Raising a lower bound a few operators at a time: 10 electrons in 7 orbitals of metaboric acid with its O1–B bond stretched to 2.80 Å

Metaboric acid (BHO₂, SMILES OB=O, with its heavy atoms numbered from the left), with its O1–B bond stretched from 1.30 to 2.80 Å. It lies in the xy plane. Bond lengths in Å: B–O3 1.20. We keep 10 electrons in 7 atom-centred combinations of RHF/6-31G* orbitals, and freeze the other 12. They are 1 = sp(O1), 2 = sp(O3), 3 = p(B), 4 = p(O3), 5 = pz(O1), 6 = p(O1→B), 7 = sp(B→O1).

Let a_p and b_p remove an up and a down electron from orbital p, and E_pq = a_p†a_q + b_p†b_q. Then H = Σ h_pq E_pq + ½ Σ (pq|rs) (E_pq E_rs − δ_qr E_ps) is defined by these rounded integrals, with h_pq = h_qp and (pq|rs) = (qp|rs) = (rs|pq). Any others are set to zero. That can drop small repulsion integrals, apart from their mean field, which we add to h. With that and the rounding, this H is only a model of the active space. Energies are in millihartree.
h11 = −4641, h22 = −3693, h33 = −2569, h44 = −3482, h55 = −4117, h66 = −4133, h77 = −2820, h12 = −3, h13 = −6, h14 = −7, h16 = −130, h17 = −11, h26 = 13, h27 = 18, h34 = −112, h36 = 2, h37 = −23, h46 = −1, h47 = 2, h67 = 52
(11|11) = 884, (11|22) = 125, (11|33) = 188, (11|44) = 135, (11|55) = 734, (11|66) = 723, (11|77) = 238, (22|22) = 888, (22|33) = 313, (22|44) = 742, (22|55) = 123, (22|66) = 129, (22|77) = 256, (33|33) = 508, (33|44) = 359, (33|55) = 181, (33|66) = 193, (33|77) = 457, (44|44) = 830, (44|55) = 132, (44|66) = 138, (44|77) = 287, (55|55) = 781, (55|66) = 695, (55|77) = 230, (66|66) = 766, (66|77) = 250, (77|77) = 548
(15|15) = 117, (16|16) = 114, (23|23) = 5, (24|24) = 89, (34|34) = 8, (37|37) = 68, (47|47) = 3, (56|56) = 39, (67|67) = 4
(11|13) = −3, (11|14) = 3, (11|16) = −10, (11|26) = −3, (11|27) = 3, (11|34) = −4, (11|37) = 8, (11|67) = −21, (22|16) = 9, (22|17) = −4, (22|26) = −4, (22|27) = 6, (22|34) = −22, (22|67) = −5, (33|13) = −2, (33|16) = 18, (33|17) = −7, (33|27) = −2, (33|34) = 6, (33|37) = 2, (33|67) = −7, (44|13) = −2, (44|16) = 10, (44|17) = −5, (44|26) = −2, (44|27) = 2, (44|34) = −13, (44|67) = −6, (55|14) = 2, (55|16) = 4, (55|26) = −3, (55|27) = 3, (55|34) = −4, (55|37) = 3, (55|67) = −19, (66|14) = 2, (66|16) = 23, (66|26) = −3, (66|27) = 3, (66|34) = −4, (66|37) = 2, (66|67) = −19, (77|16) = 29, (77|17) = −6, (77|27) = 4, (77|34) = −7, (77|67) = −3
(13|37) = −2, (15|56) = 9, (16|17) = −6, (16|67) = 4, (23|24) = −11, (23|37) = −9, (23|47) = 2, (24|37) = 6, (24|46) = 2, (24|47) = −7, (36|37) = −2, (37|47) = −9

E₀ is the lowest energy of this finite-basis H for 10 electrons with total spin 0. ⟨H⟩ is linear in the moments γ_pq = ⟨E_pq⟩ and Γ(pq|rs) = ⟨E_pq E_rs⟩ − δ_qr γ_ps, the spin-free one- and two-electron reduced density matrices (RDMs). As H is real, we can take the state to be real, with γ_pq = γ_qp and Γ(pq|rs) = Γ(rs|pq) = Γ(qp|sr). Minimizing ⟨H⟩ over all values of the moments that meet a chosen set of necessary conditions is a semidefinite program, and gives a lower bound (the variational 2-RDM method, or bootstrap).

Our operators are the excitations E_pq, the triplet excitations M_pq = √6 b_p†a_q, the singlet pairs S_pq = b_q a_p + b_p a_q, the triplet pairs T_pq = √6 a_q a_p, the hole pairs S† and T†, and c_p = √2 a_p and c†. The square roots only clear fractions. Averaging a state over all directions of its spin leaves γ and Γ unchanged, so we always do so, for trial states too. Then γ and Γ determine the averages of our operators' products. Normal ordering gives
⟨E_pq†E_rs⟩ = δ_pr γ_qs + Γ(qp|rs)
⟨M_pq†M_rs⟩ = 3δ_pr γ_qs − Γ(qp|rs) − 2Γ(qs|rp)
⟨S_pq†S_rs⟩ = Γ(pr|qs) + Γ(ps|qr)
⟨T_pq†T_rs⟩ = Γ(pr|qs) − Γ(ps|qr)
For holes, add 2δ_pq w_rs + 2δ_rs w_pq − δ_ps w_rq − δ_rq w_ps to each Γ(pq|rs), where w = δ − γ.

The N-representability conditions that we impose are:
- Sum rules, two for the number of electrons and one for the total spin: Σ γ_pp = 10, Σ_r Γ(pq|rr) = 9γ_pq and Σ_r Γ(pr|rq) = −3γ_pq.
- Box bounds: 0 ≤ γ_pp ≤ 2, 0 ≤ Γ(pp|qq) ≤ 4, and any other γ is within ±1 and Γ within ±2.
- ⟨A†A⟩ ≥ 0 for each single operator A above.
- The square O†O has ⟨O†O⟩ ≥ 0 for every real combination O of the operators in a chosen basis, so that their moment matrix ⟨A†B⟩ is positive semidefinite. It has a block for each type of operator, and the constant 1 counts as type E. Complete blocks give the P (S, T), Q (S†, T†) and G (E, M) conditions.

This H is small enough to diagonalize, so we do that first. To make a trial state, we take the main kets of the exact lowest state, and optimize and round their amplitudes. This trial state, which we don't normalize, gives an upper bound. In its kets, pq creates the singlet pair a_p†b_q† + a_q†b_p†, and pp creates a_p†b_p†.
ψ = 200|11 22 44 55 67⟩ + 146|11 22 34 55 67⟩ + 60|11 22 44 55 66⟩ + 45|11 22 34 55 66⟩ + 43|11 22 33 55 67⟩ + 40|11 22 44 55 77⟩ + 27|11 26 44 55 77⟩ + 25|11 22 34 55 77⟩ + 19|11 22 37 46 55⟩ − 17|17 22 44 55 66⟩ + 15|11 22 33 55 66⟩ − 11|11 27 44 55 66⟩ − 11|17 22 34 55 66⟩ + 10|11 26 34 55 77⟩ + 7|11 22 33 55 77⟩ − 7|16 22 44 55 77⟩ − 6|22 44 55 66 77⟩ − 5|11 26 33 44 55⟩ − 5|11 33 44 55 67⟩ − 5|16 22 34 55 77⟩ − 4|11 27 34 55 66⟩ + 3|13 22 44 55 67⟩ − 3|17 22 33 55 66⟩ − 3|22 34 55 66 77⟩ + 2|11 26 33 55 77⟩ − 2|14 22 33 55 67⟩ − 2|14 22 37 55 66⟩ − |16 22 33 55 77⟩
Its energy is U ≈ −22681.063, and its correlation energy, counted from the determinant of its most occupied natural orbitals, is 144. The orbitals hold 1.99, 1.99, 0.52, 1.48, 2.00, 1.04 and 0.98 electrons. By the gap we mean U minus the lower bound, and by a gain or loss a rise or fall of the lower bound. We also solve with complete blocks beforehand, and use that bound and E₀ to judge our progress and decide when to stop.

We start from 21 operators, and add 53 by a quick search that, after each solve, takes the candidate with the highest estimated gain per operator. That gives this basis:
Block E: 1, E11, E13, E14, E16, E17, E22, E23, E24, E26, E27, E33, E34, E44, E55, E61, E64, E66, E67, E73, E74, E77
Block M: M11, M16, M22, M33, M34, M43, M44, M55, M61, M66, M67, M74, M76
Block S: S11, S16, S17, S23, S27, S33, S37, S46, S66, S67, S77
Block S†: S11†, S16†, S22†, S26†, S27†, S33†, S34†, S44†, S55†, S66†, S77†
Block T: T16, T23, T24
Block T†: T16†, T27†, T34†, T67†
Block c: all but c2 and c5
Block c†: all but c3† and c5†
The bound is then −22730.5.

At each step we look for single operators or small groups that would rule out the current minimizer, and shortlist them, mainly by cheap estimates that use ψ. We try each candidate by solving again, and keep the one that raises the bound most per operator. Those that we show or work through are picked afterwards: the winner, and a sample that favours large gains and violations. Choices are made before rounding, and ties or very near ties are broken arbitrarily. Gains, losses and computed bounds follow from the rounded gaps, so a very small gain or loss shows as zero. Moments, matrix entries, weights and other diagnostics are each rounded from unrounded values, so they can disagree in the last digits, or show as zero when small. Numbers are computed in floating point unless they are called proved. Proved bounds are rounded outwards, and the windows between them come from the printed numbers, as do percentages. By the minimizer we mean the optimal moments, taken near their analytic centre if they aren't unique.

In tables, O combines the new operators, and perhaps some already in the basis, so that its square has a negative average at the minimizer.

Steps 1 to 11, showing only what we keep:
step | gap | add | O | ⟨O†O⟩ | in ψ | gain
1 | 49.4 | E76 | E66 − 0.9 E26 − 0.8 E22 − 0.8 E74 + 0.7 E76 | −0.56 | 1.1 | 19.6
2 | 29.80 | M27 | M11 + M27 | −0.71 | 0.055 | 6.12
3 | 23.68 | S67† | S11† − S66† − S77† − 0.6 S67† | −0.49 | 0.010 | 3.25
4 | 20.43 | E43 | E26 + 0.9 E43 − 0.6 E44 | −0.40 | 0.066 | 4.75
5 | 15.68 | E37 | E17 + 0.3 E37 | −0.055 | 0.066 | 1.66
6 | 14.02 | E47 | E26 − 0.7 E47 | −0.51 | 0.19 | 1.61
7 | 12.41 | S34 | S33 − 0.5 S34 − 0.4 S46 | −0.11 | 0.14 | 1.15
8 | 11.26 | S47 | S37 + 0.7 S66 − 0.6 S47 | −0.47 | 0.15 | 1.24
9 | 10.02 | M73 | M73 + 0.9 M76 − 0.6 M74 | −0.60 | 0.33 | 0.63
10 | 9.39 | c3† | c1† + 0.5 c4† + 0.35 c3† | −0.026 | 0.026 | 0.56
11 | 8.83 | M72 | M22 − 0.5 M43 + 0.4 M33 − 0.4 M34 − 0.16 M72 | −0.015 | 0.028 | 0.53

The dual solution is a certificate: it writes ⟨H⟩ as the bound plus nonnegative terms, such as weighted squares. A term's slack is its value in ψ, so the slacks add up to the gap and show where the bound, or ψ, falls short. In a tight certificate, an operator's square can therefore have a large weight only if the operator nearly annihilates ψ. A certificate's split into squares isn't unique, so squares that we quote in different places can come from different splits.

Step 12. The gap is 8.30. We try 29 candidates, and show 7.
Slack in each block or other part of the certificate, leaving out any that rounds to zero: single operators 0.7, E 2.8, M 1.8, S 1.5, S† 0.8, T† 0.2, c† 0.5.
Terms with most slack, taking at most one from each block: the square of S37 − 0.39 S47 + 0.19 S33 + 0.06 S77 + … with weight 57 has 1.1; the square of M22 − 0.79 M43 − 0.41 M27 + 0.32 M44 + … with weight 33 has 0.9; the square of E44 + 0.62 E22 + 0.52 E33 − 3.11 + … with weight 433 has 0.8.
The off-diagonal moments that lower the minimizer's energy most, relative to ψ, are Γ(16|61) = −1.06 (−1.03 in ψ; coefficient 114 in ⟨H⟩, counting every term with this moment), Γ(37|73) = −0.369 (−0.336 in ψ; coefficient 68 in ⟨H⟩) and γ27 = −0.15 (−0.11 in ψ; coefficient 36 in ⟨H⟩).
Gains from some candidates: E12 → 0.11; E21 → 0.11; E63 → 0.12; M14 → 0.11; M17 → 0.26; M46 → 0.03; T17† → 0.29.
A larger group can help where its members can't. So when progress is slow, we may also add many of a block's operators at once, and repeatedly drop those that the certificate needs least. Of the groups along the way that are small enough for one step (never over 14) and keep over 15% of the gain that the pruning starts with, we take the one that gains most per operator. Blocks that are hardly violated or lack fewer than four operators are left out. A dash means that the operators added gain too little to be worth pruning, or that pruning left no such group.
block | lowest eigenvalue if complete | missing operators | gain from all | group left by pruning | its gain | per operator
E | −1.3 | 24 | 3.30 | E31, E72 | 1.30 | 0.65
M | −2.0 | 33 | 2.33 | M13, M14, M36, M63, M77 | 0.75 | 0.15
S | −0.48 | 15 | 0.24 | – | – | –
S† | −1.1 | 16 | 2.33 | S24†, S47† | 0.69 | 0.35
T | −0.28 | 18 | 0.10 | – | – | –
T† | −1.1 | 17 | 3.19 | T24†, T47† | 1.45 | 0.73
We keep T24† and T47†.
Along the way we also measured E72 alone, which would have gained 0.89. That is more per operator than our choice, but we take only groups from pruning.

If a square averages to −v at the minimizer, forcing it up to zero should raise the bound by about kv²/2, where k is its stiffness. A new operator often gains more than that, since it allows other squares too. One extra solve gives the stiffness of every square: 1/k = gᵀ(∇²Φ)⁻¹g, where g is the gradient of that average with respect to the independent moments, and Φ = −μ Σ log det is the interior-point solver's barrier, summed over the blocks and scalar inequalities, at the central path's point with μ = gap/200.

Step 13. The gap is 6.85. We try 27 candidates, and show 10.
add | lowest eigenvector of the enlarged matrix | eigenvalue −v | eigenvector's square in ψ | k | kv²/2 | gain
E31 | 0.8 E17 + 0.3 E33 − 0.3 E11 − 0.1 E31 + … | −0.023 | 0.025 | 21 | 0.01 | 0.39
M17 | 0.7 M17 − 0.7 M27 − 0.07 M66 + 0.06 M44 + … | −1.1 | <0.01 | 0.32 | 0.19 | 0.25
M46 | 0.7 M43 − 0.6 M46 − 0.3 M44 − 0.2 M34 + … | −0.78 | 0.28 | 0.044 | 0.01 | 0.04
S44 | 0.6 S34 + 0.6 S46 − 0.5 S44 + 0.2 S33 + … | −0.56 | 0.19 | 0.19 | 0.03 | 0.12
S17† | 0.7 S27† + 0.7 S17† + 0.07 S67† + … | −0.54 | 0.001 | 1.2 | 0.17 | 0.19
S24† | 0.7 S24† + 0.7 S26† − 0.1 S66† + 0.1 S44† + … | −0.070 | 0.0050 | 10 | 0.02 | 0.02
S46† | 0.7 S46† + 0.5 S34† + 0.4 S33† − 0.3 S44† + … | −0.62 | 0.080 | 0.17 | 0.03 | 0.02
T17† | 0.7 T17† + 0.7 T27† − 0.03 T47† + 0.03 T67† + … | −0.55 | 0.001 | 1.2 | 0.18 | 0.36
T26† | 0.7 T24† + 0.7 T26† + 0.06 T47† − 0.06 T27† + … | −0.067 | 0.0005 | 2.0 | <0.01 | 0.02
T37† | 0.8 T67† − 0.5 T47† + 0.3 T16† − 0.3 T37† + … | −0.058 | 0.025 | 27 | 0.05 | 0.10
We keep E31, which moves an electron from sp(O1) to p(B).

Step 14. The gap is 6.46. We try 29 candidates, and show 12.
(a) The minimizer has Γ(16|64) = −0.15 (0.00 in ψ; coefficient 0 in ⟨H⟩) and Γ(44|46) = 0.18 (0.00 in ψ; coefficient 0 in ⟨H⟩). For A = E46, B = E16, C = E43 and D = E44,
⟨A†A⟩ = γ66 + Γ(46|64) = 0.17
⟨A†B⟩ = Γ(16|64) = −0.15, ⟨B†B⟩ = γ66 + Γ(16|61) = 0.01
⟨A†C⟩ = γ36 + Γ(34|46) = −0.09, ⟨B†C⟩ = Γ(16|34) = 0.06, ⟨C†C⟩ = γ33 + Γ(34|43) = 1.00
⟨A†D⟩ = γ46 + Γ(44|46) = 0.24, ⟨B†D⟩ = Γ(16|44) = 0.09, ⟨C†D⟩ = γ34 + Γ(34|44) = 1.51, ⟨D†D⟩ = γ44 + Γ(44|44) = 2.46
So O = A + 0.9B + 0.8C − 0.6D has ⟨O†O⟩ = −0.46, against 0.25 in ψ.
Adding E46 would give the enlarged matrix the lowest eigenvalue −0.28, whose eigenvector's square has stiffness 0.41, which suggests a gain of 0.02. It gains 0.33.
(b) The minimizer has Γ(12|77) = −0.51 (0.00 in ψ; coefficient 0 in ⟨H⟩). For A = T17† and B = T27†,
⟨A†A⟩ = 6 − 3γ11 − 3γ77 + Γ(11|77) − Γ(17|71) = 0.00
⟨A†B⟩ = −3γ12 + Γ(12|77) − Γ(17|72) = −0.51, ⟨B†B⟩ = 6 − 3γ22 − 3γ77 + Γ(22|77) − Γ(27|72) = 0.00
So O = A + B has ⟨O†O⟩ = −1.0, against less than 0.01 in ψ.
Adding T17† would give eigenvalue −0.51 and stiffness 1.5, so we expect 0.20. It gains 0.23.
(c) The minimizer has Γ(12|77) = −0.51 (0.00 in ψ; coefficient 0 in ⟨H⟩), γ77 = 0.99, Γ(11|77) = 1.97, Γ(17|71) = −0.97, Γ(17|72) = 0.01, Γ(22|77) = 1.94 and Γ(27|72) = −0.96. For O = M17 − M27,
⟨O†O⟩ = [3γ77 − 2Γ(11|77) − Γ(17|71)] + [3γ77 − 2Γ(22|77) − Γ(27|72)] + 2[2Γ(12|77) + Γ(17|72)] = 0.00 + 0.05 − 2.02 = −1.97, against 0.06 in ψ.
Adding M17 would give eigenvalue −1.0 and stiffness 0.39, so we expect 0.20. It gains 0.23.
Gains from other candidates: E63 → 0.13; M13, M23 and M26 → 0.21; M14 → 0.04; M46 → 0.07; M47 → 0.06; S14† → 0.06; S17† → 0.18; T23†, T36† and T46† → 0.10; T26† → 0.03.
We keep E46, which moves an electron from p(O1→B) to p(O3).

Step 15. The gap is 6.13. We try 29 candidates, and show 10.
Terms with most slack: the square of S37 − 0.4 S47 + 0.17 S33 + 0.06 S77 + … with weight 42 has 0.9; the square of E44 + 0.83 E24 − 0.76 E43 − 0.62 + … with weight 51 has 0.6.
Off the diagonal, the energy is lowered most by Γ(16|61) = −1.058 (−1.028 in ψ; coefficient 114 in ⟨H⟩), Γ(37|73) = −0.368 (−0.336 in ψ; coefficient 68 in ⟨H⟩) and Γ(37|37) = −0.018 (−0.003 in ψ; coefficient 68 in ⟨H⟩).
The minimizer has Γ(12|77) = −0.56 (0.00 in ψ; coefficient 0 in ⟨H⟩), γ22 = 1.98, γ55 = 1.97, γ77 = 0.99, Γ(12|21) = −1.97, Γ(12|55) = 0.15, Γ(55|55) = 1.95, Γ(55|77) = 1.95 and Γ(77|77) = 0.07. For O = E12 + 0.9 E77 − 0.4 E55,
⟨O†O⟩ = [γ22 + Γ(12|21)] + 0.81[γ77 + Γ(77|77)] + 0.16[γ55 + Γ(55|55)] + 1.8Γ(12|77) − 0.8Γ(12|55) − 0.72Γ(55|77) = 0.01 + 0.86 + 0.63 − 1.01 − 0.12 − 1.40 = −1.03, against 0.08 in ψ.
Adding E12 would give eigenvalue −0.62 and stiffness 0.39, so we expect 0.07. It gains 0.13.
Other candidates:
add | eigenvector | −v | in ψ | k | kv²/2 | gain
E62 | 0.5 E43 + 0.5 E33 − 0.4 E66 + 0.1 E62 + … | −0.012 | 0.011 | 200 | 0.01 | 0.35
E63 | 0.6 E63 + 0.5 E44 + 0.3 E24 − 0.3 E64 + … | −0.29 | 0.025 | 0.089 | <0.01 | 0.15
M17 | 0.7 M17 − 0.7 M27 − 0.07 M66 + 0.06 M44 + … | −1.1 | <0.01 | 0.43 | 0.26 | 0.29
M21, M77 | 0.7 M21 − 0.4 M77 − 0.3 M66 + 0.2 M33 + … | −0.51 | 0.039 | 0.020 | <0.01 | 0.11
S22 | 0.8 S33 + 0.6 S77 − 0.2 S34 + 0.03 S22 + … | −0.0027 | 0.0064 | 1100 | <0.01 | 0.04
S14† | 0.7 S14† + 0.4 S44† − 0.4 S34† − 0.4 S33† + … | −0.069 | 0.0031 | 2.4 | 0.01 | 0.06
S17† | 0.7 S27† + 0.7 S17† + 0.07 S67† + … | −0.56 | 0.001 | 1.7 | 0.27 | 0.20
T34, T46 | T34 − 0.2 T46 − 0.1 T23 + 0.05 T24 + … | −0.072 | 0.10 | 0.93 | <0.01 | 0.00
T17† | 0.7 T17† + 0.7 T27† + 0.03 T34† + … | −0.56 | 0.001 | 1.7 | 0.27 | 0.26
We keep E62, which moves an electron from sp(O3) to p(O1→B).

Step 16. The gap is 5.78. We try 27 candidates, and show 9.
The minimizer has Γ(24|36) = −0.19 (−0.03 in ψ; coefficient 0 in ⟨H⟩), γ33 = 0.53, γ66 = 1.07, Γ(22|66) = 2.12, Γ(26|34) = 0.07, Γ(26|62) = −1.03, Γ(33|44) = 0.49 and Γ(34|43) = 0.47. For O = M26 − 0.8 M43,
⟨O†O⟩ = [3γ66 − 2Γ(22|66) − Γ(26|62)] + 0.64[3γ33 − 2Γ(33|44) − Γ(34|43)] + 1.6[2Γ(24|36) + Γ(26|34)] = 0.00 + 0.09 − 0.50 = −0.41, against 0.091 in ψ.
Adding M26 would give eigenvalue −0.31 and stiffness 0.029, so we expect less than 0.01. It gains 0.03.
Other candidates:
add | eigenvector | −v | in ψ | k | kv²/2 | gain
E21 | 0.7 E21 + 0.6 E77 − 0.2 E73 − 0.2 E44 + … | −0.55 | 0.016 | 0.34 | 0.05 | 0.15
E41 | 0.6 E41 − 0.4 E43 − 0.3 E17 − 0.3 E47 + … | −0.082 | 0.020 | 2.8 | 0.01 | 0.15
M17 | 0.7 M17 − 0.7 M27 − 0.07 M66 + 0.07 M44 + … | −1.0 | <0.01 | 0.53 | 0.27 | 0.36
S17† | 0.7 S27† + 0.7 S17† + 0.06 S67† + … | −0.48 | 0.001 | 2.1 | 0.24 | 0.24
S24† | 0.7 S24† + 0.6 S66† + 0.2 S67† + 0.2 S44† + … | −0.027 | 0.0014 | 7.8 | <0.01 | 0.02
T37, T47, T67 | 0.7 T37 + 0.6 T67 − 0.4 T47 − 0.07 T23 + … | −0.11 | 0.062 | 7.8 | 0.05 | 0.05
T17† | 0.7 T17† + 0.7 T27† + 0.03 T34† − 0.03 T47† + … | −0.49 | 0.001 | 2.1 | 0.25 | 0.34
T23† | 0.7 T16† − 0.7 T23† + 0.1 T47† − 0.08 T34† + … | −0.11 | 0.001 | 0.24 | <0.01 | 0.04
We keep M17, which moves an electron from sp(B→O1) to sp(O1) and flips its spin. Since M17 puts an electron into the nearly full sp(O1), it nearly annihilates ψ, and its square averages to only 0.0059 there. The new certificate has M17 in the square of M16 − 0.86 M33 + 0.68 M34 + 0.63 M17 + …, with weight 4.7, and its cross terms with M17 supply −12 of the coefficient −42 of Γ(11|67) in ⟨H⟩.

Step 17. The gap is 5.42. We try 29 candidates, and show 11.
(a) The minimizer has Γ(12|73) = 0.19 (0.00 in ψ; coefficient 0 in ⟨H⟩), γ33 = 0.53, γ77 = 0.99, Γ(11|33) = 1.05, Γ(13|31) = −0.52, Γ(13|72) = −0.01, Γ(22|77) = 1.94 and Γ(27|72) = −0.97. For O = M13 + 0.9 M27,
⟨O†O⟩ = [3γ33 − 2Γ(11|33) − Γ(13|31)] + 0.81[3γ77 − 2Γ(22|77) − Γ(27|72)] − 1.8[2Γ(12|73) + Γ(13|72)] = 0.01 + 0.05 − 0.67 = −0.61, against 0.031 in ψ.
Adding M13 would give eigenvalue −0.44 and stiffness 0.016, so we expect less than 0.01. It gains 0.12.
(b) The minimizer has Γ(13|61) = 0.09 (0.00 in ψ; coefficient 0 in ⟨H⟩) and γ36 = −0.08 (0.00 in ψ; coefficient 4 in ⟨H⟩). For A = S13† and B = S16†,
⟨A†A⟩ = 2 − γ11 − γ33 + Γ(11|33) + Γ(13|31) = 0.01
⟨A†B⟩ = −γ36 + Γ(11|36) + Γ(13|61) = 0.11, ⟨B†B⟩ = 2 − γ11 − γ66 + Γ(11|66) + Γ(16|61) = 0.00
So O = A − B has ⟨O†O⟩ = −0.21, against 0.008 in ψ.
Adding S13† would give eigenvalue −0.12 and stiffness 0.021, so we expect less than 0.01. It gains 0.03.
Gains from other candidates: E21 → 0.01; E63 → 0.20; M37 → 0.11; S36 → 0.18; S14† → 0.06; S46† → 0.01; T37, T47 and T67 → 0.05; T17† → 0.18; T26† → 0.03.
We keep E63, which moves an electron from p(B) to p(O1→B). The operator E63 − 0.6 E64 takes an electron from the antibonding combination of p(B) and p(O3), φ3 − 0.6φ4 (where φ_p is orbital p), which holds only 0.04 electrons. So its square averages to only 0.031 in ψ, against 0.34 for E63 alone. The new certificate has E63 in the square of E73 + E63 − 0.72 E64 − 0.47 E13 + …, with weight 2.5.

Step 18. The gap is 5.22. We try 31 candidates, and show 7.
Slack by part: single operators 0.2, E 2.2, M 0.9, S 0.9, S† 0.6, T† 0.3, c† 0.1.
The minimizer has Γ(14|17) = 0.051 (0.00 in ψ; coefficient 0 in ⟨H⟩), γ11 = 1.991, γ77 = 0.986, Γ(13|17) = 0.024, Γ(13|31) = −0.52, Γ(13|41) = −0.828, Γ(14|41) = −1.464 and Γ(17|71) = −0.973. For O = E17 − 0.7 E41 − 0.4 E31,
⟨O†O⟩ = [γ77 + Γ(17|71)] + 0.49[γ11 + Γ(14|41)] + 0.16[γ11 + Γ(13|31)] − 1.4Γ(14|17) − 0.8Γ(13|17) + 0.56Γ(13|41) = 0.013 + 0.258 + 0.235 − 0.071 − 0.019 − 0.464 = −0.048, against 0.039 in ψ.
Adding E41 would give eigenvalue −0.062 and stiffness 7.5, so we expect 0.01. It gains 0.08.
Other candidates:
add | eigenvector | −v | in ψ | k | kv²/2 | gain
E36 | 0.6 E46 + 0.5 E16 + 0.3 E36 + 0.3 E33 + … | −0.055 | 0.013 | 18 | 0.03 | 0.36
M13 | 0.7 M13 + 0.6 M27 + 0.2 M44 + 0.2 M67 + … | −0.24 | 0.009 | 0.16 | <0.01 | 0.13
M13, M21 | 0.7 M13 + 0.7 M21 + 0.07 M27 + 0.04 M61 + … | −2.1 | 0.02 | 0.014 | 0.03 | 0.13
M37 | 0.7 M16 − 0.4 M67 + 0.3 M17 + 0.07 M37 + … | −0.012 | 0.021 | 390 | 0.03 | 0.09
S23† | 0.7 S11† − 0.7 S23† + … | −1.4 | 0.01 | 0.031 | 0.03 | 0.01
T26† | 0.7 T26† − 0.7 T34† − 0.1 T27† + 0.07 T67† + … | −0.046 | 0.0055 | 34 | 0.04 | 0.06
We keep E36, which moves an electron from p(O1→B) to p(B). The operator E36 + 1.7 E46 puts an electron into the bonding combination of p(B) and p(O3), φ3 + 1.7φ4, which already holds 1.96 electrons. So its square averages to only 0.11 in ψ, against 0.86 for E36 alone.

Step 19. The gap is 4.86. We try 29 candidates, and show 6.
The minimizer has Γ(12|13) = 0.25 (0.00 in ψ; coefficient 0 in ⟨H⟩), γ11 = 1.99, γ22 = 1.98, γ33 = 0.53, Γ(11|11) = 1.98, Γ(22|33) = 1.05 and Γ(23|32) = −0.52. For O = S11† − S23†,
⟨O†O⟩ = [4 − 4γ11 + 2Γ(11|11)] + [2 − γ22 − γ33 + Γ(22|33) + Γ(23|32)] − 4Γ(12|13) = 0.00 + 0.02 − 1.00 = −0.98, against 0.01 in ψ.
Adding S23† would give eigenvalue −0.66 and stiffness 0.050, so we expect 0.01. It gains 0.00. The new minimizer satisfies this square mainly by moving Γ(12|13) from 0.25 to 0.
Other candidates:
add | eigenvector | −v | in ψ | k | kv²/2 | gain
E21 | 0.7 E21 + 0.5 E63 − 0.4 E13 − 0.2 E64 + … | −0.45 | 0.031 | 0.18 | 0.02 | 0.00
M13, M26 | 0.7 M13 − 0.7 M26 + 0.09 M44 − 0.08 M55 + … | −0.92 | 0.005 | 0.054 | 0.02 | 0.26
M36 | 0.9 M16 − 0.2 M67 + 0.2 M33 + 0.05 M36 + … | −0.0059 | 0.0088 | 1800 | 0.03 | 0.12
M46 | 0.6 M16 − 0.5 M55 + 0.4 M76 − 0.09 M46 + … | −0.0066 | 0.012 | 160 | <0.01 | 0.05
T36† | 0.7 T16† + 0.6 T67† + 0.4 T24† + 0.08 T36† + … | −0.0088 | 0.012 | 910 | 0.04 | 0.33
We keep T36†, which puts a triplet pair into p(B) and p(O1→B). To see why T16† and T36† go together, note that T16†|13 22 44 55 67⟩ = −T36†|11 22 44 55 67⟩. These kets have amplitudes 3 and 200 in ψ, so they cancel in T16† + 0.015 T36†. Its square averages to 0.000025 in ψ, against 0.00045 for T16† alone. The new certificate has T36† in the square of T16† + 0.24 T24† + 0.02 T36† + …, with weight 198.

Step 20. The gap is 4.53. We try 28 candidates, and show 10.
Terms with most slack: the square of S37 − 0.4 S47 + 0.04 S33 + … with weight 38 has 0.6; the square of E24 + 0.32 E44 + 0.26 E47 − 0.89 + … with weight 140 has 0.5.
(a) The minimizer has γ66 = 1.063 (1.037 in ψ) and Γ(36|47) = 0.023 (0.000 in ψ; coefficient 0 in ⟨H⟩). For A = T17†, B = T67† and C = T34†,
⟨A†A⟩ = 6 − 3γ11 − 3γ77 + Γ(11|77) − Γ(17|71) = 0
⟨A†B⟩ = −3γ16 + Γ(16|77) − Γ(17|76) = −0.006, ⟨B†B⟩ = 6 − 3γ66 − 3γ77 + Γ(66|77) − Γ(67|76) = 0.004
⟨A†C⟩ = Γ(13|74) − Γ(14|73) = 0.004, ⟨B†C⟩ = Γ(36|47) − Γ(37|46) = 0.007, ⟨C†C⟩ = 6 − 3γ33 − 3γ44 + Γ(33|44) − Γ(34|43) = 0.012
So O = A + 0.9B − 0.5C has ⟨O†O⟩ = −0.015, against 0.012 in ψ.
Adding T17† would give eigenvalue −0.010 and stiffness 110, so we expect 0.01. It gains 0.18.
(b) The minimizer has Γ(34|66) = 0.90 (0.86 in ψ; coefficient −8 in ⟨H⟩) and Γ(46|64) = −0.89 (−0.85 in ψ; coefficient 0 in ⟨H⟩). For A = S36, B = S46 and C = S17,
⟨A†A⟩ = Γ(33|66) + Γ(36|63) = 0.3910
⟨A†B⟩ = Γ(34|66) + Γ(36|64) = 0.5166, ⟨B†B⟩ = Γ(44|66) + Γ(46|64) = 0.679
⟨A†C⟩ = Γ(13|76) + Γ(16|73) = 0.049, ⟨B†C⟩ = Γ(14|76) + Γ(16|74) = −0.017, ⟨C†C⟩ = Γ(11|77) + Γ(17|71) = 0.99
So O = A − 0.8B − 0.06C has ⟨O†O⟩ = −0.0049, against 0.036 in ψ.
Adding S36 would give eigenvalue −0.022 and stiffness 110, so we expect 0.03. It gains 0.09.
(c) The minimizer has Γ(12|63) = −0.33 (0.00 in ψ; coefficient 0 in ⟨H⟩). For A = M13 and B = M26,
⟨A†A⟩ = 3γ33 − 2Γ(11|33) − Γ(13|31) = 0.00
⟨A†B⟩ = −2Γ(12|63) − Γ(13|62) = 0.67, ⟨B†B⟩ = 3γ66 − 2Γ(22|66) − Γ(26|62) = 0.01
So O = A − B has ⟨O†O⟩ = −1.3, against 0.01 in ψ.
Adding M13 and M26 would give eigenvalue −0.69 and stiffness 0.049, so we expect 0.01. They gain 0.16, and separately they gain 0.09 and 0.08.
Gains from other candidates: M13 and M21 → 0.09; M21 and M63 → 0.00; M37 → 0.07; M46 → 0.04; S23† → 0.00; S36† → 0.04; T37† → 0.11.
We keep T17†, which puts a triplet pair into sp(O1) and sp(B→O1). Note that T17†|13 22 44 55 67⟩ = T47†|11 22 34 55 67⟩. These kets have amplitudes 3 and 146 in ψ, so they cancel in T17† − 0.021 T47†. Its square averages to 0.00022 in ψ, against 0.00059 for T17† alone. The new certificate has T17† in the square of T17† − 0.22 T16† + 0.16 T67† − 0.015 T47† + …, with weight 65, and its cross terms with T17† supply 85 of the coefficient 104 of γ67 in ⟨H⟩.

Step 21. The gap is 4.35. We try 29 candidates, and show 11.
(a) For A = T17† and B = T37†,
⟨A†A⟩ = 6 − 3γ11 − 3γ77 + Γ(11|77) − Γ(17|71) = 0.0010
⟨A†B⟩ = −3γ13 + Γ(13|77) − Γ(17|73) = −0.064, ⟨B†B⟩ = 6 − 3γ33 − 3γ77 + Γ(33|77) − Γ(37|73) = 2.32
So O = A + 0.03B has ⟨O†O⟩ = −0.00075, against 0.00084 in ψ.
Adding T37† would give eigenvalue −0.0069 and stiffness 1100, so we expect 0.03. It gains 0.13.
(b) The minimizer has Γ(12|13) = 0.054 (0.00 in ψ; coefficient 0 in ⟨H⟩), γ11 = 1.99, γ33 = 0.529, Γ(11|22) = 3.95, Γ(11|33) = 1.05, Γ(12|21) = −1.97 and Γ(13|31) = −0.52. For O = M13 + 0.9 M21,
⟨O†O⟩ = [3γ33 − 2Γ(11|33) − Γ(13|31)] + 0.81[3γ11 − 2Γ(11|22) − Γ(12|21)] − 5.4Γ(12|13) = 0.01 + 0.03 − 0.29 = −0.25, against 0.037 in ψ.
Adding M13 and M21 would give eigenvalue −0.18 and stiffness 0.012, so we expect less than 0.01. They gain 0.07, and separately they gain 0.06 and 0.00.
(c) The minimizer has γ44 = 1.471 (1.482 in ψ) and Γ(23|32) = −0.525 (−0.517 in ψ; coefficient 5 in ⟨H⟩). For A = E23, B = E24, C = E74 and D = E32,
⟨A†A⟩ = γ33 + Γ(23|32) = 0.0043
⟨A†B⟩ = γ34 + Γ(23|42) = 0.00506, ⟨B†B⟩ = γ44 + Γ(24|42) = 0.0164
⟨A†C⟩ = Γ(23|47) = 0.0242, ⟨B†C⟩ = Γ(24|47) = 0.1068, ⟨C†C⟩ = γ44 + Γ(47|74) = 0.85
⟨A†D⟩ = Γ(23|23) = −0.049, ⟨B†D⟩ = Γ(23|24) = 0.034, ⟨C†D⟩ = Γ(23|74) = −0.02, ⟨D†D⟩ = γ22 + Γ(23|32) = 1.46
So O = A − B + 0.1C + 0.06D has ⟨O†O⟩ = −0.0024, against 0.0033 in ψ.
Adding E32 would give eigenvalue −0.0040 and stiffness 200, so we expect less than 0.01. It gains 0.19.
Gains from other candidates: E42 → 0.16; M13 and M26 → 0.14; M31 and M41 → 0.04; M36 → 0.04; M47 → 0.01; S36 → 0.09; S23† → 0.01; T26† → 0.02.
We keep E32, which moves an electron from sp(O3) to p(B).

Step 22. The gap is 4.16. We try 28 candidates, and show 6.
Off the diagonal, the energy is lowered most by Γ(16|61) = −1.050 (−1.028 in ψ; coefficient 114 in ⟨H⟩), Γ(37|73) = −0.363 (−0.336 in ψ; coefficient 68 in ⟨H⟩) and Γ(37|37) = −0.013 (−0.003 in ψ; coefficient 68 in ⟨H⟩).
add | eigenvector | −v | in ψ | k | kv²/2 | gain
E71 | 0.5 E14 − 0.5 E11 + 0.3 E77 − 0.08 E71 + … | −0.0053 | 0.0036 | 370 | 0.01 | 0.16
M13, M26 | 0.7 M13 − 0.7 M26 + 0.2 M44 + 0.1 M34 + … | −0.35 | 0.005 | 0.054 | <0.01 | 0.13
S36 | 0.6 S36 − 0.6 S37 − 0.4 S46 + 0.2 S47 + … | −0.018 | 0.010 | 210 | 0.03 | 0.10
T26† | 0.6 T26† − 0.6 T67† − 0.4 T24† − 0.3 T27† + … | −0.0068 | 0.0046 | 380 | 0.01 | 0.02
T37† | 0.6 T17† + 0.6 T24† + 0.4 T16† + 0.1 T37† + … | −0.0066 | 0.0032 | 1100 | 0.02 | 0.11
T46† | 0.7 T24† − 0.5 T67† − 0.3 T27† + 0.2 T46† + … | −0.0043 | 0.0073 | 270 | <0.01 | 0.03
We keep E71, which moves an electron from sp(O1) to sp(B→O1).

Step 23. The gap is 4.00. We try 38 candidates, and show 9.
add | eigenvector | −v | in ψ | k | kv²/2 | gain
E51, E53, E56 | 0.8 E53 + 0.5 E51 + 0.3 E56 | −0.017 | 0 | 0.032 | <0.01 | 0.00
E53, E54 | 0.9 E53 − 0.5 E54 | −0.011 | 0 | 890 | 0.05 | 0.07
M13, M26 | 0.7 M13 − 0.6 M26 + 0.2 M44 − 0.1 M55 + … | −0.32 | 0.004 | 0.051 | <0.01 | 0.09
M31, M41 | 0.6 M43 + 0.3 M17 − 0.3 M22 + 0.3 M41 + … | −0.020 | 0.020 | 0.43 | <0.01 | 0.04
M36 | 0.8 M16 − 0.4 M17 − 0.2 M43 + 0.04 M36 + … | −0.0025 | 0.0038 | 7300 | 0.02 | 0.04
S36 | 0.6 S36 − 0.6 S37 − 0.5 S46 + 0.2 S47 + … | −0.019 | 0.010 | 240 | 0.04 | 0.10
S23† | 0.7 S23† + 0.5 S16† − 0.5 S11† − 0.03 S66† + … | −0.18 | 0.006 | 0.052 | <0.01 | 0.00
T37† | 0.6 T16† + 0.5 T24† + 0.5 T17† + 0.1 T37† + … | −0.0073 | 0.0035 | 890 | 0.02 | 0.10
T46† | 0.7 T24† − 0.5 T67† − 0.5 T27† + 0.2 T46† + … | −0.0045 | 0.0069 | 250 | <0.01 | 0.02
We keep S36, which takes a singlet pair from p(B) and p(O1→B). The operator S36 − 0.6 S46 takes an electron from the antibonding combination of p(B) and p(O3), φ3 − 0.6φ4, which holds only 0.04 electrons. So its square averages to only 0.034 in ψ, against 0.37 for S36 alone. The new certificate has S36 in the square of S37 − 0.4 S47 − 0.14 S36 + 0.08 S46 + …, with weight 39, and its cross terms with S36 supply −11 of the coefficient −14 of Γ(33|67) in ⟨H⟩.

Step 24. The gap is 3.90. We try 38 candidates, and show 7.
Gains from some candidates: E21 → 0.01; M12 and M36 → 0.06; M13 and M26 → 0.14; M26 → 0.09; S24† → 0.01; T23† → 0.03; T26† → 0.05.
We again try pruning whole blocks.
block | lowest eigenvalue if complete | missing operators | gain from all | group left by pruning | its gain | per operator
E | −0.22 | 17 | 0.23 | E42, E53, E54, E72 | 0.18 | 0.045
M | −0.55 | 32 | 0.77 | M23, M24, M26, M32, M37, M62, M77 | 0.42 | 0.060
S | −0.027 | 14 | 0.06 | – | – | –
S† | −0.26 | 16 | 0.84 | S24†, S47† | 0.26 | 0.13
T† | −0.26 | 13 | 0.41 | T13†, T23†, T35†, T37†, T45† | 0.25 | 0.050
We keep S24† and S47†.

Step 25. The gap is 3.64. We try 29 candidates, and show 8.
(a) The minimizer has Γ(13|43) = 0.030 (0.009 in ψ; coefficient 0 in ⟨H⟩) and Γ(13|44) = 0.050 (0.034 in ψ; coefficient −4 in ⟨H⟩). For A = S14†, B = S34† and C = S33†,
⟨A†A⟩ = 2 − γ11 − γ44 + Γ(11|44) + Γ(14|41) = 0.002
⟨A†B⟩ = −γ13 + Γ(13|44) + Γ(14|43) = 0.001, ⟨B†B⟩ = 2 − γ33 − γ44 + Γ(33|44) + Γ(34|43) = 0.95
⟨A†C⟩ = 2Γ(13|43) = 0.060, ⟨B†C⟩ = −2γ34 + 2Γ(33|34) = −1.372, ⟨C†C⟩ = 4 − 4γ33 + 2Γ(33|33) = 1.99
So O = A − 0.8B − 0.6C has ⟨O†O⟩ = −0.064, against 0.0089 in ψ.
Adding S14† would give eigenvalue −0.038 and stiffness 0.78, so we expect less than 0.01. It gains 0.03.
(b) The minimizer has Γ(24|46) = −0.070 (−0.046 in ψ; coefficient 4 in ⟨H⟩) and Γ(22|66) = 2.087 (2.058 in ψ). For A = M26, B = M44 and C = M34,
⟨A†A⟩ = 3γ66 − 2Γ(22|66) − Γ(26|62) = 0.01
⟨A†B⟩ = −2Γ(24|46) − Γ(26|44) = 0.045, ⟨B†B⟩ = 3γ44 − 3Γ(44|44) = 1.45
⟨A†C⟩ = −2Γ(23|46) − Γ(26|43) = 0.05, ⟨B†C⟩ = −3Γ(34|44) = −2.05, ⟨C†C⟩ = 3γ44 − 2Γ(33|44) − Γ(34|43) = 2.98
So O = A − 0.7B − 0.5C has ⟨O†O⟩ = −0.083, against 0.028 in ψ.
Adding M26 would give eigenvalue −0.079 and stiffness 0.71, so we expect less than 0.01. It gains 0.13.
(c) The minimizer has Γ(12|63) = −0.49 (0.00 in ψ; coefficient 0 in ⟨H⟩). For A = S16† and B = S23†,
⟨A†A⟩ = 2 − γ11 − γ66 + Γ(11|66) + Γ(16|61) = 0.00
⟨A†B⟩ = Γ(12|63) + Γ(13|62) = −0.50, ⟨B†B⟩ = 2 − γ22 − γ33 + Γ(22|33) + Γ(23|32) = 0.02
So O = A + B has ⟨O†O⟩ = −1.0, against 0.01 in ψ.
Adding S23† would give eigenvalue −0.52 and stiffness 0.18, so we expect 0.02. It gains 0.09.
Gains from other candidates: E12 → 0.02; E21 → 0.02; M13 and M26 → 0.19; S37† → 0.12; T23† → 0.07.
We keep M26, which moves an electron from p(O1→B) to sp(O3) and flips its spin. Note that M26|11 27 44 55 66⟩ = M66|11 22 44 55 67⟩. These kets have amplitudes −11 and 200 in ψ, so they cancel in M26 + 0.055 M66. Its square averages to 0.0021 in ψ, against 0.0061 for M26 alone. The new certificate has M26 in the square of M26 − 0.89 M22 + 0.83 M27 − 0.46 M44 + …, with weight 3.3, and its cross terms with M26 supply 17 of the coefficient 104 of γ67 in ⟨H⟩.

Step 26. The gap is 3.51. We try 29 candidates, and show 10.
Slack by part: E 1.55, M 0.66, S 0.64, S† 0.31, T† 0.35.
add | eigenvector | −v | in ψ | k | kv²/2 | gain
E21 | 0.7 E21 + 0.6 E63 − 0.3 E64 − 0.2 E13 + … | −0.42 | 0.029 | 0.28 | 0.02 | 0.00
M13 | 0.7 M13 − 0.7 M26 + 0.04 M44 − 0.04 M27 + … | −1.0 | <0.01 | 0.062 | 0.03 | 0.06
M23 | 0.8 M23 + 0.4 M11 + 0.3 M55 − 0.3 M76 + … | −0.036 | 0.0091 | 0.023 | <0.01 | 0.00
M62 | 0.7 M67 − 0.5 M55 − 0.2 M44 + 0.09 M62 + … | −0.0085 | 0.011 | 420 | 0.02 | 0.05
S22 | 0.7 S33 + 0.6 S77 − 0.2 S34 + 0.023 S22 + … | −0.0021 | 0.0051 | 270 | <0.01 | 0.00
S44 | 0.6 S77 − 0.5 S34 − 0.3 S37 + 0.3 S44 + … | −0.0022 | 0.010 | 660 | <0.01 | 0.01
S14† | 0.7 S14† − 0.5 S34† − 0.4 S33† + 0.3 S44† + … | −0.037 | 0.0024 | 0.74 | <0.01 | 0.02
S23† | 0.7 S23† + 0.6 S16† − 0.3 S11† + 0.06 S47† + … | −0.53 | 0.002 | 0.12 | 0.02 | 0.07
S37† | 0.5 S16† + 0.4 S47† + 0.4 S26† + 0.4 S37† + … | −0.011 | 0.0063 | 110 | 0.01 | 0.11
T37† | 0.6 T24† + 0.6 T17† + 0.4 T16† + 0.1 T37† + … | −0.0044 | 0.0022 | 2600 | 0.03 | 0.10
We keep S37†, which puts a singlet pair into p(B) and sp(B→O1). The operator S37† + 1.7 S47† puts an electron into the bonding combination of p(B) and p(O3), φ3 + 1.7φ4, which already holds 1.96 electrons. So its square averages to only 0.10 in ψ, against 0.67 for S37† alone. The new certificate has S37† in the square of S24† − 0.12 S47† + 0.11 S77† − 0.05 S37† + …, with weight 162.

Step 27. The gap is 3.40. We try 32 candidates, and show 9.
add | eigenvector | −v | in ψ | k | kv²/2 | gain
E21 | 0.7 E21 + 0.6 E63 − 0.3 E64 − 0.2 E13 + … | −0.40 | 0.027 | 0.21 | 0.02 | 0.01
E52, E53, E54 | 0.7 E53 − 0.5 E52 − 0.4 E54 | −0.023 | 0 | 0.021 | <0.01 | 0.05
M13 | 0.7 M13 − 0.7 M26 + 0.04 M44 − 0.03 M27 + … | −0.89 | 0.003 | 0.048 | 0.02 | 0.06
M23 | 0.7 M23 + 0.4 M11 + 0.3 M55 − 0.3 M76 + … | −0.059 | 0.010 | 0.035 | <0.01 | 0.01
M24 | 0.7 M24 − 0.4 M55 − 0.3 M11 + 0.3 M76 + … | −0.022 | 0.0073 | 0.012 | <0.01 | 0.01
S24 | 0.8 S23 − 0.4 S24 + 0.4 S16 − 0.3 S66 + … | −0.14 | 0.14 | 0.49 | <0.01 | 0.01
S23† | 0.7 S23† + 0.6 S16† − 0.4 S11† − 0.04 S37† + … | −0.52 | 0.001 | 0.079 | 0.01 | 0.09
T14† | 0.7 T14† + 0.7 T34† − 0.2 T67† + 0.1 T27† + … | −0.030 | 0.0060 | 0.23 | <0.01 | 0.02
T23† | 0.7 T16† + 0.7 T23† − 0.09 T47† + 0.03 T17† + … | −0.44 | 0.002 | 0.19 | 0.02 | 0.03
We keep S23†, which puts a singlet pair into sp(O3) and p(B). Since S23† puts an electron into the nearly full sp(O3), it nearly annihilates ψ, and its square averages to only 0.011 there. The new certificate has S23† in the square of S24† + 0.18 S23† − 0.11 S47† − 0.07 S27† + …, with weight 153, and its cross terms with S23† supply −54 of the coefficient −224 of γ34 in ⟨H⟩.

With 29 operators added, the bound is −22684.37 and the gap is 3.31. We stop here to keep the program small.

To judge what completing one block would gain, we can add up kv²/2 over the negative eigenvectors that it would have at the last minimizer:
block | lowest eigenvalue | Σ kv²/2 | gain
E | −0.028 | <0.01 | 0.18
M | −0.10 | <0.01 | 0.53
S | −0.0061 | <0.01 | 0.05
S† | −0.044 | <0.01 | 0.31
T | 0.0075 | 0 | 0.00
T† | −0.035 | <0.01 | 0.23
Completing every block, which gives all of P, Q and G, would leave a gap of 2.306. Adding the T1 and T2 conditions as well, ⟨O†O + OO†⟩ ≥ 0 for every cubic O, would leave 0.341.

To see which of the first 18 choices still matter, we take each out of the final basis in turn:
operators | gain when added | loss if removed now
E76 | 19.6 | 4.59
M27 | 6.12 | 0.68
S67† | 3.25 | 0.66
E43 | 4.75 | 3.41
E37 | 1.66 | 1.43
E47 | 1.61 | 1.06
S34 | 1.15 | 1.25
S47 | 1.24 | 0.33
M73 | 0.63 | 0.01
c3† | 0.56 | 0.00
M72 | 0.53 | 0.07
T24†, T47† | 1.45 | 1.18
E31 | 0.39 | 0.08
E46 | 0.33 | 0.74
E62 | 0.35 | 0.31
M17 | 0.36 | 0.07
E63 | 0.20 | 0.25
E36 | 0.36 | 0.56

A cheaper search takes the candidate with the highest score per operator at each step, without trying the others. Let −v be the lowest eigenvalue that the candidate's block would have at the minimizer, and s the average in ψ of that eigenvector's square. To offset the factors √6, we divide the violations in blocks M, T and T† by 3 before comparing them. From the same start, each score picks up to 13 operators, and stops sooner if it finds no candidate that fits. These are its picks, and the gap after each:
By the violation v: S36 → 49.1; E21 → 49.0; S23† → 49.0; S36† → 48.9; E43 → 40.8; S46† → 40.4; S67† → 30.0; S47† → 29.33; E12 → 29.29; S45† and S56† → 29.18; S26 → 28.47; S14† → 27.98.
By the relative violation v/(v + s): T24† → 49.3; S24† → 49.3; T17† → 48.4; T12† → 48.4; T26† → 47.8; S13† → 47.7; T14† → 47.0; S12† → 46.9; T23† → 46.9; S23† → 45.9; M24 → 45.8; M73 → 44.8; M26 → 43.9.
By their product v²/(v + s): S23† → 49.4; E21 → 49.3; S36 → 49.0; E43 → 40.9; E46 → 40.7; S67† → 30.4; S47† → 29.77; S46† → 29.45; E12 → 29.41; S36† → 29.01; S45† and S56† → 28.86; M13 → 28.36.
By the estimate kv²/2, capped at gap × v/(v + s): S34 → 43.2; S17† → 42.7; T17† → 41.6; S46† → 41.3; T56† and T57† → 39.2; T46† → 39.1; T47† → 38.6; M17 → 34.4; M73 → 32.5; M37 → 31.1; E37 → 29.71; T37† → 28.62.
The search above, which also added many operators at once and pruned them, left 6.85 after 13 operators.

The sum-of-squares certificate for the conditions that we chose, rounded to rational numbers and verified in exact arithmetic, proves E₀ ≥ −22684.37. These are some of its main squares:
weight | operator | slack
510 | E44 + 0.69 E33 + 0.66 E22 − 3.78 + … | 0.21
159 | E24 − 0.37 E73 + 0.27 E47 + 0.24 E37 + … | 0.50
125 | E77 + 0.95 E33 + 0.61 E43 − 3.39 + … | 0.20
62 | M43 − 0.55 M27 − 0.27 M44 + 0.17 M22 + … | 0.16
33 | S37 − 0.4 S47 − 0.2 S36 + 0.12 S46 + … | 0.44
15 | M33 + 0.67 M22 − 0.64 M34 − 0.27 M67 + … | 0.42

With the trial state, we have proved −22684.37 ≤ E₀ ≤ −22681.06, a window of 3.31, or 2.3% of ψ's correlation energy. Our earlier diagonalization gave E₀ ≈ −22681.40, so the lower bound is off by 2.97 and the upper by 0.34.